Ground state of 5 particles with the logarithmic repulsion −ln r on a sphere under gravity

5 identical classical particles lie on the sphere ρ² + z² = 1, each with the energy U = 2(1 + z) (ρ is the distance from the z axis). Each of the 10 pairs adds v = −ln r, with r the straight-line distance. Enclose the lowest energy E₀ over all configurations.

Bounds, including the cost of any other n, are rounded outwards (lower ones down, upper ones up). Gaps come from the printed bounds.

The tangent in r² at r = 1.58 gives v ≥ 0.042575 − 0.20029r² (rounded outwards). All points lie in a ball of squared radius 1, so Σ_pairs r² ≤ 25, while U ≥ 0, and E₀ ≥ −4.59.

The best of 600 numerical descents (point group C4v), with its particles grouped by place on the meridian, and with distances and energies from the unrounded positions:
particles | ρ | z | azimuths φ (°) | nearest r | ΣU | Σv within
4 | 0.866 | −0.5 | 0 90 180 270 | 1 | 4.00000 | −1.90954
1 | 0 | −1 | – | 1 | 0 | 0
Pairs between rows add 0. The total, verified and rounded up, gives E₀ ≤ 2.09046.

Let K(x, x′) = Σ_m K_m(s, s′) cos m(φ − φ′), s being the place on the meridian. If each K_m is a positive semidefinite form in a few functions of s, then Σ_ij K, with i = j included, is a sum of squares. Subtracting it and sharing the one-body terms among the pairs gives E₀ ≥ 10 min [v − 2K(x, x′) + W(x) + W(x′)] with W = [U − K(x, x)]/4. With functions adapted to the trial configuration above, a semidefinite program picks K at sampled positions, and the minimum is then bounded rigorously on small cells that cover all positions. Its dual, the relaxed optimum, is a pair distribution that no configuration need have. The table gives its (uncertified) particle count and mean z in zones cut midway between the rows above. Gaps are relative to 5a|v′(a)| = 5.00, with a = 1.00 the median nearest distance.
functions for m = 0, 1, … | relaxed optimum | lower bound | gap | seconds
3 1 | 4.99 at −0.62, 0.01 at −0.97 | 1.644 | 8.9% | 7.2
4 1 1 | 4.53 at −0.59, 0.47 at −0.94 | 1.795 | 5.9% | 7.6
5 3 2 1 | 4 at −0.5, 1 at −1 | 2.08998 | 0.0096% | 9.7

A harmonic costs nothing on a thin ring where its own sum vanishes. On the trial's largest row, the unrounded angles give Σ_ij cos m(φ − φ′) = 0 for m = 1 to 3. Most of the best kernel's gap of 0.00048 is lost in passing from sampled positions to whole cells.

The number n of particles with z > cos(27π/32) ≈ −0.882 is 4 in the trial and 4 in the best kernel's relaxed optimum. Once n is fixed, pairs with two, one or no particles there can have separate minima. For n = 4 a new kernel gives 6 × 0.20607348 + 4 × 0.21342065 ≥ 2.09012. One more kernel is made for n = 0 to 3 together and one for n = 5 (27 s in all), and each n takes the best bound from any kernel, the earlier ones included:
n | E, at least
0 to 1 | 2.30087
2 | 2.24888
3 | 2.15087
4 | 2.09012
5 | 2.11395
Every ground state thus has n = 4, and any other n costs at least 0.023 more. In all, 2.09012 ≤ E₀ ≤ 2.09046, a gap of 0.0068% against the tangent's 134%.